Rydberg blockade on a 12-site fragment of the body-centred cubic lattice, at detuning Δ = 2

Among 12 atoms, the blockaded pairs are 1–4, 2–3, 2–4, 2–5, 3–6, 3–7, 4–7, 5–6, 5–7, 6–8, 6–9, 6–10, 7–8, 7–10, 8–11, 9–11, 9–12, 10–11. No such pair may be doubly excited. In units of half the Rabi frequency, H = −Σ σˣᵢ − Δk on the allowed configurations, where k counts excited atoms and Δ = 2. Bound the lowest energy E₀.

Bounds, including those on Hψ/ψ, ⟨k⟩ and the cliques' levels, are rounded outwards (lower ones down, upper ones up). Widths come from the printed bounds.

Keeping the blockade only inside the cliques {1,4}, {2,3}, {5,7}, {6,10}, {8,11}, {9,12} enlarges the space, which can only lower the energy. Each clique is then a superatom whose drive grows as √size, with lowest level −(2 + √(4 + 4×2))/2 > −2.733, so E₀ ≥ −6×2.733 = −16.398.

Off-diagonal elements are ≤ 0, so E₀ ≥ min Hψ/ψ for any ψ > 0 (Barta). The N(k) configurations with k excitations leave at most F(k) atoms free to be excited. Take ψ = 1.36ᵏ. Then Hψ/ψ (last column) is lowest for an excited set that leaves the most free:
k | N | such a set | its free atoms | F | −k/1.36 − 2k − 1.36F ≥
0 | 1 | {} | {1…12} | 12 | −16.32
1 | 12 | {1} | {2,3,5…12} | 10 | −16.34
2 | 48 | {1,12} | {2,3,5,6,7,8,10,11} | 8 | −16.36
3 | 84 | {1,2,12} | {6,7,8,10,11} | 5 | −15.01
4 | 72 | {3,5,8,10} | {1,4,9,12} | 4 | −16.39
5 | 30 | {1,3,5,8,10} | {9,12} | 2 | −16.4
6 | 5 | {1,2,6,7,11,12} | {} | 0 | −16.42
So this ψ gives E₀ ≥ −16.42. From above, ψ = 2.2ᵏ weights the rows by N×4.84ᵏ ≈ 1, 58.1, 1124, 9524, 39,511, 79,680, 64,275. The unrounded weights give ⟨k⟩ ≥ 5.010, so E₀ ≤ −(2 + 2/2.2)⟨k⟩ ≤ −14.57.

Now let ψ be any function of k. Barta gives E₀ ≥ −16.27 if every ratio r(k) = ψ(k+1)/ψ(k) has F(k)r(k) ≤ 16.27 − 2k − k/r(k−1). Rounding each down:
  r(0) = 16.27/12 → 1.3558
  r(1) = (16.27 − 2 − 1/1.3558)/10 → 1.3532
  r(2) = (16.27 − 4 − 2/1.3532)/8 → 1.349
  r(3) = (16.27 − 6 − 3/1.349)/5 → 1.6092
  r(4) = (16.27 − 8 − 4/1.6092)/4 → 1.446
  r(5) = (16.27 − 10 − 5/1.446)/2 → 1.406
and finally 16.27 − 12 − 6/1.406 ≈ 0.0026 ≥ 0. This is a tridiagonal eigenproblem with squared off-diagonals (k+1)F(k) = 12, 20, 24, 20, 20, 12. Rayleigh's upper bound replaces F(k) by its mean (k+1)N(k+1)/N(k), giving 12, 2²×48/12 ≈ 16.0, 3²×84/48 ≈ 15.8, 4²×72/84 ≈ 13.7, 5²×30/72 ≈ 10.4, 6²×5/30 ≈ 6.00.

Barta's and Rayleigh's bounds, each optimized separately, with parameters counted after symmetry and widths relative to the 3.1297 that driving provably gains below −12:
  ψ(k), from the two tridiagonal eigenvalues (6 parameters): [−16.2692, −14.5869], 54%
  a factor per excited atom (5 parameters): [−16.3924, −15.1290], 40%
  × a function of k (10 parameters): [−15.8832, −15.1291], 24%
  × a factor per free atom (14 parameters, 0.1 s): [−15.1703, −15.1296], 1.3%
  × second-neighbour pair factors (23 parameters, 0.1 s): [−15.1407, −15.1296], 0.35%
  eigenvector (all 252 configurations): [−15.1298, −15.1297]

Elsewhere ψ(k) gives [−2.70, −2.50] at Δ = −4, [−8.27, −6.87] at Δ = 0 and [−120.60, −120.29] at Δ = 20. For large Δ the ends approach −6Δ − 12/Δ and −6Δ − 6.00/Δ.